Testing a bound from the variance for a particle on the 3-sphere

(a) A particle on the unit 3-sphere has H = −∇² + V with V = 10 cos²θ (ħ²/2m = 1), where θ is the angle from a pole. E₀ is its lowest energy. The ground state has no node, so work among functions of θ alone. Here ∇²ψ = ψ″ + 2ψ′ cot θ, with weight sin²θ. With c = cos θ ∈ [−1, 1], V = 10c². The state ψ = 1 − c² has mean energy η and variance σ². Let C = η − σ²/8, which is Temple's formula with the free problem's first spacing among states even in c. Prove or refute the claim E₀ ≥ C.
(b) As in (a), with V = 16 cos²θ (which becomes 16c²).

Bounds are rounded outwards (lower ones down, upper ones up), and in the proof C is rounded towards E₀. Gaps and percentages come from the rounded numbers as printed.

(a) For ψ = 1 − c², (H − 2)ψ = 4c² − 10c⁴. Averaging over the normalized measure, ⟨cⁿ⁺²⟩/⟨cⁿ⟩ = (n + 1)/(n + 4) and odd moments vanish, so ⟨c²⟩ = 1/4, ⟨c⁴⟩ = 1/8, ⟨c⁶⟩ = 5/64 and ⟨c⁸⟩ = 7/128. Then
  ‖ψ‖² = ⟨c⁴ − 2c² + 1⟩ = 1/8 − 1/2 + 1 = 5/8
  (ψ, (H − 2)ψ) = ⟨10c⁶ − 14c⁴ + 4c²⟩ = 25/32 − 7/4 + 1 = 1/32
  ‖(H − 2)ψ‖² = ⟨100c⁸ − 80c⁶ + 16c⁴⟩ = 175/32 − 25/4 + 2 = 39/32
so η = 2 + (1/32)/(5/8) = 41/20 and σ² = (39/32)/(5/8) − (1/20)² = 779/400. So C = 41/20 − (779/400)/8 = 5781/3200 < 1.806563. Temple's inequality would need a proof that the rest of the spectrum among states even in c lies above 41/20 + 8 = 201/20.

For real W(θ), integrating ‖ψ′ + Wψ‖² by parts gives H = A†A + U, with A = d/dθ + W and U = V + div W − W², where div W = W′ + 2W cot θ. As A†A ≥ 0, E₀ ≥ inf U, and a number lies under U if the difference can be written with no negative term. With W = (bc³ + ac) sin θ, U = b²c⁸ + (2ab − b²)c⁶ + (a² − 2ab + 6b)c⁴ + (−a² + 4a − 3b + 10)c² − a, and inf U is largest near a = −1.91 and b = −0.495. For W = (−2c³/5 − 19c/10) sin θ,
  div W = −12c⁴/5 − 32c²/5 + 19/10 and W² = −4c⁸/25 − 34c⁶/25 − 209c⁴/100 + 361c²/100
  U = 4c⁸/25 + 34c⁶/25 − 31c⁴/100 − c²/100 + 19/10
  U − 379/200 = (c² − 1/6)²(4c⁴/25 + 106c²/75 + 47/300) + 2c²/675 + 7/10800 ≥ 0
so E₀ ≥ 379/200 = 1.895. That exceeds C, so the claim is true here.

Upper bound. The mean energy of any trial state is at least E₀. Take ψ = 1 − 3c²/4, so that ψ′ = (3c/2) sin θ. Averaging over the normalized measure, ⟨cⁿ⁺²⟩/⟨cⁿ⟩ = (n + 1)/(n + 4) and odd moments vanish, so ⟨c²⟩ = 1/4, ⟨c⁴⟩ = 1/8 and ⟨c⁶⟩ = 5/64. Then
  norm = ⟨9c⁴/16 − 3c²/2 + 1⟩ = 9/128 − 3/8 + 1 = 89/128
  kinetic = ⟨−9c⁴/4 + 9c²/4⟩ = −9/32 + 9/16 = 9/32
  potential = ⟨45c⁶/8 − 15c⁴ + 10c²⟩ = 225/512 − 15/8 + 5/2 = 545/512
and E₀ ≤ (9/32 + 545/512)/(89/128) = 689/356 < 1.935394.

A more flexible state does better. Take ψ = 1 − 14c²/15 + 4c⁴/15, so that ψ′ = (28c/15 − 16c³/15) sin θ. With ⟨c⁸⟩ = 7/128 and ⟨c¹⁰⟩ = 21/512 as well,
  norm = ⟨16c⁸/225 − 112c⁶/225 + 316c⁴/225 − 28c²/15 + 1⟩ = 7/1800 − 7/180 + 79/450 − 7/15 + 1 = 1213/1800
  kinetic = ⟨−256c⁸/225 + 128c⁶/25 − 112c⁴/15 + 784c²/225⟩ = −14/225 + 2/5 − 14/15 + 196/225 = 62/225
  potential = ⟨32c¹⁰/45 − 224c⁸/45 + 632c⁶/45 − 56c⁴/3 + 10c²⟩ = 7/240 − 49/180 + 79/72 − 7/3 + 5/2 = 49/48
and E₀ ≤ (62/225 + 49/48)/(1213/1800) = 4667/2426 < 1.923743.

So 1.895000 ≤ E₀ ≤ 1.923743, a gap of 1.5% of the zero-point energy. Numerically (uncertified) E₀ ≈ 1.9236685. On the same scale the lower bound misses it by 1.5%, and the upper bounds 1.935394 and 1.923743 by 0.61% and 0.0039%. C = 1.8065625 lies below the numerical E₀ by 6.1% of that scale. The next level among states even in c is near 13.2, against η ≈ 2.05.

(b) For ψ = 1 − c², (H − 3)ψ = −16c⁴ + 11c² − 1. Averaging over the normalized measure, ⟨cⁿ⁺²⟩/⟨cⁿ⟩ = (n + 1)/(n + 4) and odd moments vanish, so ⟨c²⟩ = 1/4, ⟨c⁴⟩ = 1/8, ⟨c⁶⟩ = 5/64 and ⟨c⁸⟩ = 7/128. Then
  ‖ψ‖² = ⟨c⁴ − 2c² + 1⟩ = 1/8 − 1/2 + 1 = 5/8
  (ψ, (H − 3)ψ) = ⟨16c⁶ − 27c⁴ + 12c² − 1⟩ = 5/4 − 27/8 + 3 − 1 = −1/8
  ‖(H − 3)ψ‖² = ⟨256c⁸ − 352c⁶ + 153c⁴ − 22c² + 1⟩ = 14 − 55/2 + 153/8 − 11/2 + 1 = 9/8
so η = 3 + (−1/8)/(5/8) = 14/5 and σ² = (9/8)/(5/8) − (1/5)² = 44/25. So C = 14/5 − (44/25)/8 = 129/50 = 2.58. Temple's inequality would need a proof that the rest of the spectrum among states even in c lies above 14/5 + 8 = 54/5.

With W = (bc³ + ac) sin θ, U = b²c⁸ + (2ab − b²)c⁶ + (a² − 2ab + 6b)c⁴ + (−a² + 4a − 3b + 16)c² − a, and inf U is largest near a = −2.71 and b = −0.864. For W = (−c³ − 27c/10) sin θ,
  div W = −6c⁴ − 39c²/5 + 27/10 and W² = −c⁸ − 22c⁶/5 − 189c⁴/100 + 729c²/100
  U = c⁸ + 22c⁶/5 − 411c⁴/100 + 91c²/100 + 27/10
  U − 27/10 = c⁸ + 22c⁶/5 − 411c⁴/100 + 91c²/100 = c²(c² − 1/2)²(c² + 101/50) + (169/50)c²(c² − 9/26)² ≥ 0
so E₀ ≥ 27/10 = 2.7. That exceeds C, so the claim is true here. From above, E₀ ≤ η.

So 2.700 ≤ E₀ ≤ 2.800, a gap of 3.6% of the zero-point energy. Numerically (uncertified) E₀ ≈ 2.7408. On the same scale the lower bound misses it by 1.5%, and the upper by 2.2%. C = 2.58 lies below the numerical E₀ by 5.9% of that scale. The next level among states even in c is near 16.3, against η ≈ 2.80.